LiHe⁴⁺ at a bond length of 0.6 in a trap: a lower bound from the local energy, built term by term

An electron moves around two fixed nuclei on the z axis: A, of charge 3, at z = −0.3, and B, of charge 2, at z = 0.3. Its distances are a from A, b from B and r from the origin. A harmonic trap of frequency 10 is centred on the origin. E is the ground-state energy. In atomic units, without the constant Coulomb energy between A and B,
  H = −∇²/2 + V, with V = −3/a − 2/b + 50r².
A large variational calculation gives E ≈ 0.1261 (computed). The task is to prove a lower bound without a basis set.

Use the prolate spheroidal coordinates λ = 5(a + b)/3 and μ = 5(a − b)/3, and let p = λ² − μ², so that λ ≥ 1, −1 ≤ μ ≤ 1 and V = 9(−1 + λ² + μ²)/2 − 50λ/(3p) + 10μ/(3p). The lowest state is unique and has no nodes, so it is a function of λ and μ. With Δ = ∇²,
  |∇λ|² = 100(λ² − 1)/(9p), |∇μ|² = 100(1 − μ²)/(9p), ∇λ·∇μ = 0, Δλ = 200λ/(9p), Δμ = −200μ/(9p).

The local energy of φ = exp(−S) is
  W = Hφ/φ = V + ΔS/2 − |∇S|²/2.
For any state ψ of this form, integration by parts gives ⟨ψ|H − W|ψ⟩ = ∫|∇ψ − ψ∇φ/φ|²/2 ≥ 0, so E ≥ inf W (Barta's inequality). Here S must be finite inside the region. It may have cusps, but no kink across a surface, which would add a delta function to W. W is concave in the coefficients of S, so optimizing them is a convex problem with one constraint for each configuration, and only a few constraints are active. Adding a multiple of f to S changes W at the rate Δf/2 − ∇S·∇f. It can raise the best bound by at most its coefficient times the sum of these rates, weighted by the active constraints' Lagrange multipliers. Limits are for ε → 0⁺. Where W diverges, the constraint is that its leading coefficient is not negative, and the rates are those of that coefficient. The rates use the printed coefficients. Multipliers and optimized values are only computed. The multipliers add up to 1, apart from those where W diverges, and negligible ones are left out. “Proved” means that W ≥ the bound, with its denominators cleared, was verified rigorously for all configurations by Bernstein subdivision. Proved bounds are rounded down, and the gaps and their percentages come from the bounds and E as printed.

Start with S = αλ + βμ, for which
  W = −50α²(λ² − 1)/(9p) − 50β²(1 − μ²)/(9p) + 9(−1 + λ² + μ²)/2 + 50(2α − 3)λ/(9p) + 10(3 − 10β)μ/(9p).
With β = 0.3 and α = 1.7, E ≥ −4.3 is proved, which leaves a gap of 4.4 to the computed E.
At the optimum, the active constraints are:
  (1) λ = 1.33, μ = 1 (on the axis, 0.099 from B): multiplier 0.5
  (2) λ = 1.33, μ = −1 (on the axis, 0.099 from A): multiplier 0.5
Constraint (1) lies on μ = 1, where
  W = −50α²/9 + 9λ²/2 + 10(3 − 10β)/(9(λ² − 1)) + 50(2α − 3)λ/(9(λ² − 1)).

Each new term comes from a scan of simple ones, with constants sized from the variational wave function. Every candidate in turn is added, with all the coefficients roughly optimized, and one is picked by how much of the gap it closes, with a penalty for a long Δf. The other candidates shown are sampled afterwards, favouring those that gain, but leaving out any that beat it or nearly tie. Pairs of the candidates shown are tried too, though some may be skipped. A pair is kept only if it looks clearly better than those tried that include the term picked and have no tiny coefficient. The search also tries dropping a term that it added earlier, or changing any constant in it. These tries are reported only when they are adopted.

Round 1. About 50 candidates are tried for a term γf, including these:
  f = μ⁶, Δf = 200(5μ⁴ − 7μ⁶)/(3p).
  f = μ⁴/λ, Δf = 200(6μ²/λ − μ⁴/λ³ − 10μ⁴/λ)/(9p).
  f = μ²/(1 + μ²), Δf = (200(1 − 3μ²)/(1 + μ²) + 200(7μ⁴ − 5μ²)/(1 + μ²)² + 800(μ⁴ − μ⁶)/(1 + μ²)³)/(9p).
  f = λ², Δf = 200(3λ² − 1)/(9p).
Two more from the sample are left out, because their weighted sums of rates are unreliable.
With all the coefficients optimized again:
  f | rates at (1), (2) | weighted sum | best γ | bound
  μ⁶ | −87, −87 | −87 | −0.032 | −2.4
  μ⁴/λ | −39, −39 | −39 | −0.061 | −2.2
  μ²/(1 + μ²) | −7.2, −7.2 | −7.2 | −0.16 | −3.1
  λ² | 12, 12 | 12 | 0.36 | −0.4
Keep λ², so that S = αλ + βμ + γλ².
With γ = 0.36, β = 0.3 and α = 0.787, E ≥ −0.43 is proved, which leaves a gap of 0.56.
At the optimum, the active constraints are:
  (1) λ = 1.58, μ = −0.01 (0.47 from A): multiplier 0.76
  (2) λ = 1, μ = 0 (between A and B, in the midplane): W = −50β²/9 + 100α/9 + 200γ/9 − 50/3, multiplier 0.24
  (3) λ = 1, μ = ε − 1 (at A): εW → 50α/9 + 50β/9 + 100γ/9 − 10, multiplier 0.31
Constraint (2) lies on λ = 1, where
  W = −50β²/9 + 9μ²/2 + 50(2α + 4γ − 3)/(9(1 − μ²)) + 10(3 − 10β)μ/(9(1 − μ²)).

Round 2. About 45 candidates are tried for a term δf, including these:
  f = μ²/(0.3 + μ²), Δf = (200(1 − 3μ²)/(0.3 + μ²) + 200(7μ⁴ − 5μ²)/(0.3 + μ²)² + 800(μ⁴ − μ⁶)/(0.3 + μ²)³)/(9p).
  f = μ⁶.
  f = λμ², Δf = 200(λ − 2λμ²)/(9p).
  f = μ/λ, Δf = −200(μ/λ³ + μ/λ)/(9p).
  f = μ², Δf = 200(1 − 3μ²)/(9p).
One more from the sample is left out, because its weighted sum of rates is unreliable.
With all the coefficients optimized again:
  f | rates at (1), (2), (3) | weighted sum | best δ | bound
  μ²/(0.3 + μ²) | 15, 37, −2.0 | 20 | 0.0044 | −0.32
  μ⁶ | 0.00000067, 0, −33 | −10 | −0.021 | −0.30
  λμ² | 7.1, 11, −5.6 | 6.3 | no gain (meaning under about 1% of what is left to gain)
  μ/λ | −0.86, −3.3, 11 | 2.0 | no gain
  μ² | 4.5, 11, −11 | 2.7 | 0.0030 | −0.40
Keep μ⁶, so that S = αλ + βμ + γλ² + δμ⁶.
With δ = −0.02, γ = 0.36, β = 0.21 and α = 0.78, E ≥ −0.31 is proved, which leaves a gap of 0.44.
At the optimum, the active constraints are:
  (1) λ = 1.58, μ = −0.13 (0.44 from A): multiplier 0.55
  (2) λ = 1, μ = −0.13 (between A and B, 0.26 from A): multiplier 0.35
  (3) λ = 1.58, μ = −0.86 (0.22 from A): multiplier 0.1

Round 3. About 45 candidates are tried for a term ηf, including these:
  f = ln(4 + μ), Δf = (100(μ² − 1)/(4 + μ)² − 200μ/(4 + μ))/(9p).
  f = 1/λ, Δf = −200/(9λ³p).
  f = ln(λ² + μ²), Δf = 200(2 + λ² + μ²)/(9(λ² + μ²)²).
  f = μ²/(1 + μ²).
With all the coefficients optimized again:
  f | rates at (1), (2), (3) | weighted sum | best η | bound
  ln(4 + μ) | −0.24, −0.59, 1.5 | −0.19 | −1.6 | −0.11
  1/λ | 4.0, −11, 5.7 | −1.1 | −0.048 | −0.26
  ln(λ² + μ²) | −8.1, 33, −12 | 5.9 | 0.039 | −0.20
  μ²/(1 + μ²) | 4.1, 10, −3.2 | 5.4 | 0.061 | 0.00
Keep μ²/(1 + μ²), so that S = αλ + βμ + γλ² + δμ⁶ + ημ²/(1 + μ²).
With η = 0.06, δ = −0.014, γ = 0.366, β = 0.276 and α = 0.751, E ≥ −0.003 is proved, which leaves a gap of 0.13.
At the optimum, the active constraints are:
  (1) λ = 1.58, μ = 0.26 (0.40 from B): multiplier 0.81
  (2) λ = 1, μ = 0.26 (between A and B, 0.22 from B): multiplier 0.11
  (3) λ = 1, μ = −0.86 (between A and B, 0.042 from A): multiplier 0.08

Round 4. About 40 candidates are tried for a term ζf, including these:
  f = μ⁴, Δf = 400(3μ² − 5μ⁴)/(9p).
  f = ln(λ² + μ²).
  f = ln(λ), Δf = 100(1/λ² + 1)/(9p).
  f = μ/λ², Δf = −200μ/(3λ⁴p).
  f = μ³, Δf = 200(μ − 2μ³)/(3p).
  f = μ².
With all the coefficients optimized again:
  f | rates at (1), (2), (3) | weighted sum | best ζ | bound
  μ⁴ | 1.6, 4.1, −36 | −1.1 | −0.0019 | 0.005
  ln(λ² + μ²) | −8.6, 28, 17 | −2.5 | no gain
  ln(λ) | −5.1, 12, 43 | 0.63 | 0.10 | 0.054
  μ/λ² | 0.63, −13, 110 | 7.9 | no gain
  μ³ | 2.8, 7.4, 46 | 6.8 | 0.0033 | 0.014
  μ² | 3.0, 7.7, −47 | −0.48 | no gain
Keep ln(λ), so that S = αλ + βμ + γλ² + δμ⁶ + ημ²/(1 + μ²) + ζ ln(λ).
With ζ = 0.1, η = 0.062, δ = −0.014, γ = 0.397, β = 0.2744 and α = 0.594, E ≥ 0.052 is proved, which leaves a gap of 0.074.
At the optimum, the active constraints are:
  (1) λ = 1.8, μ = 0.26 (0.46 from B): multiplier 0.44
  (2) λ = 1.15, μ = 0.26 (0.27 from B): multiplier 0.38
  (3) λ = 1.15, μ = −0.86 (0.087 from A): multiplier 0.18

Round 5. About 35 candidates are tried for a term κf, including these:
  f = μ⁴/λ.
  f = μ⁵, Δf = 1000(2μ³ − 3μ⁵)/(9p).
  f = 1/(2 − μ), Δf = (200(1 − μ²)/(2 − μ)³ − 200μ/(2 − μ)²)/(9p).
  f = μ³/λ, Δf = 200(3μ/λ − μ³/λ³ − 6μ³/λ)/(9p).
With all the coefficients optimized again:
  f | rates at (1), (2), (3) | weighted sum | best κ | bound
  μ⁴/λ | 0.68, 2.6, −17 | −1.8 | no gain
  μ⁵ | 0.53, 1.3, 9.5 | 2.4 | 0.0047 | 0.062
  1/(2 − μ) | −0.0073, −0.018, 2.0 | 0.35 | 0.092 | 0.083
  μ³/λ | 1.3, 4.7, 21 | 6.1 | 0.0014 | 0.057
Keep 1/(2 − μ), so that S = αλ + βμ + γλ² + δμ⁶ + ημ²/(1 + μ²) + ζ ln(λ) + κ/(2 − μ).
With κ = 0.09, ζ = 0.1, η = 0.056, δ = −0.0161, γ = 0.398, β = 0.262 and α = 0.5897, E ≥ 0.082 is proved, which leaves a gap of 0.044.

So far, S = 0.5897λ + 0.262μ + 0.398λ² − 0.0161μ⁶ + 0.056μ²/(1 + μ²) + 0.1 ln(λ) + 0.09/(2 − μ)
gives E ≥ 0.082. The gap is 1.0% of the first one. Optimized, all the terms give 0.083, and leaving out one that was added earlier would give:
  without λ²: −0.70
  without μ⁶: −0.19
  without μ²/(1 + μ²): −0.08
  without ln(λ): 0.031

The search went further. Those steps are left out, as each gained little or was not proved, but they did lead to a better bound. The best one proved is E ≥ 0.087, which leaves a gap of 0.039, and comes from
  S = 0.5894λ + 0.2553μ + 0.398λ² − 0.019μ⁶ + 0.051μ²/(1 + μ²) + 0.1 ln(λ) + 0.13/(2 − μ) − 0.004μ⁵.